Bosons with pair hopping on the face-centred cubic lattice at filling 1

Each site of the infinite face-centred cubic lattice holds any number of bosons, n = b†b. A site has 12 neighbours.
H = −Σ_⟨ij⟩ K_ij + Σ u_i, with K_ij = b_i†b_j + 0.1b_i†²b_j² + h.c. and u = 4n(n − 1).
Bound e, the lowest energy per site at mean density ⟨n⟩ = 1.

Bounds are rounded outwards (lower ones down, upper ones up). Gaps come from the printed numbers.

Anderson's bound writes H as a sum of overlapping cluster Hamiltonians h, each at least its lowest level. A chemical potential handles the density: replacing u by v = u + 7n shifts e by 7. Each h conserves N = Σ n, so small N can be diagonalized (levels at or near the minimum are rounded down, to certified floors). For the tail of large N, h is bounded by a sum of one-site floors, since K_ij ≤ κ_i + κ_j with κ = 0.9n + 0.1n².
A bond has h = −K₁₂ + (1/12)(v₁ + v₂). On |1, 1⟩, |2, 0⟩ (symmetrized) it is [7/6, −2; −2, 49/30]. For N = 0…4 the lowest levels are 0, −0.417, −0.6136, −0.581, −0.317. For whole n the floor is (7/30)n² − 0.65n ≥ 0.6n − 1.65 on each end, so h ≥ 0.6N − 3.3, which is at least −0.3 from N = 5 on. So e ≥ −7 + 6 × (−0.6136) ≥ −10.682.

For the star of bonds around a site, let h be 0.53u + 3.48n at the centre, plus the mean of 0.47u + 3.82n − 6K over its 12 neighbours. For N = 0…16 the lowest levels are 0, −0.446, −0.82, −1.14, −1.414, −1.65, −1.85, −2.018, −2.156, −2.265, −2.345, −2.399, −2.427, −2.4283, −2.405, −2.356, −2.282, and none is below −2.185 from there to N = 32. For whole n the floor is 1.52n² − 4.04n ≥ 0.25n − 2.77 on the centre and (8/75)n² − (173/600)n ≥ 0.25n − 0.655 on each of 12 tips, so h ≥ 0.25N − 10.63, which is at least −2.38 from N = 33 on. The stars add up to H with u replaced by u + 7.3n, so e ≥ −7.3 − 2.4283 ≥ −9.729.

Trial states bound e from above. The best Gutzwiller product of one-site states that was found has probabilities P(0), P(1), … ≈ 0.312, 0.436, 0.199, 0.046, 0.006, 0.001, <0.001, … with |⟨b⟩| = 0.99. From its unrounded amplitudes, on-site energy 3.056 and hopping −12.625 give e ≤ −9.569. Products of clusters of 2 sites, holding 1/12 of the bonds, give −9.570. Those of 3 sites, holding 1/6 of the bonds, give −9.572. Those of 4 sites, holding 1/4 of the bonds, give −9.574.

In the table, a cluster's bonds first have equal weights within a class, each with its share of its ends. Then each u, n and bond gets its own weight. The chemical potential is optimized for every entry. Sectors up to the listed N are certified one by one, on symmetric states, which hold the lowest level by Perron–Frobenius. A 4-clique is four mutually bonded sites, and also counts as two triangles on one bond. Gaps from the reweighted bounds to −9.574 are relative to T = 12.6, the size of the hopping energy in the cluster product.
clusters | sites | N ≤ | states in the largest sector | e ≥ (equal) | e ≥ (reweighted) | gap | seconds
bonds | 2 | 24 | 13 | −10.682 | −10.682 | 8.8% | 0.09
triangles | 3 | 8 | 10 | −10.289 | −10.289 | 5.7% | 0.06
4-cliques | 4 | 10 | 23 | −10.101 | −10.101 | 4.2% | 0.07
two triangles on one bond | 4, 4, 4 | 10 | 91 | −10.104 | −10.101 | 4.2% | 0.5
stars | 13 | 38 | 106478 | −9.730 | −9.729 | 1.2% | 99

For the stars, leaving the weights of n or of u unoptimized gives −9.729 or −9.730. With all weights free, also making equivalent sites agree on every P(n) up to n = 4 adds nothing visible. At the reweighted optimum (−9.729) the 13-site cluster has N = 13, and P(n) ≈ 0.302, 0.449, 0.202, 0.042, 0.005, <0.001, … on a site of degree 12, against 0.312, 0.437, 0.199, 0.045, 0.006, 0.001, <0.001, … in the cluster product. Thus −9.729 ≤ e ≤ −9.574.

With the hopping scaled by s, using reweighted 4-cliques:
s | e ≥ | Gutzwiller e ≤ | its largest |⟨b⟩|
1/4 | −1.216 | −0.809 | 0.85
1/2 | −3.959 | −3.456 | 0.96
3/4 | −6.986 | −6.450 | 0.98
5/4 | −13.258 | −12.750 | 0.99
As e is concave in s, the true hopping energy at s = 1 is at least (−13.258 + 9.574)/0.25 = −14.736 and at most (−9.574 + 3.959)/0.5 = −11.23.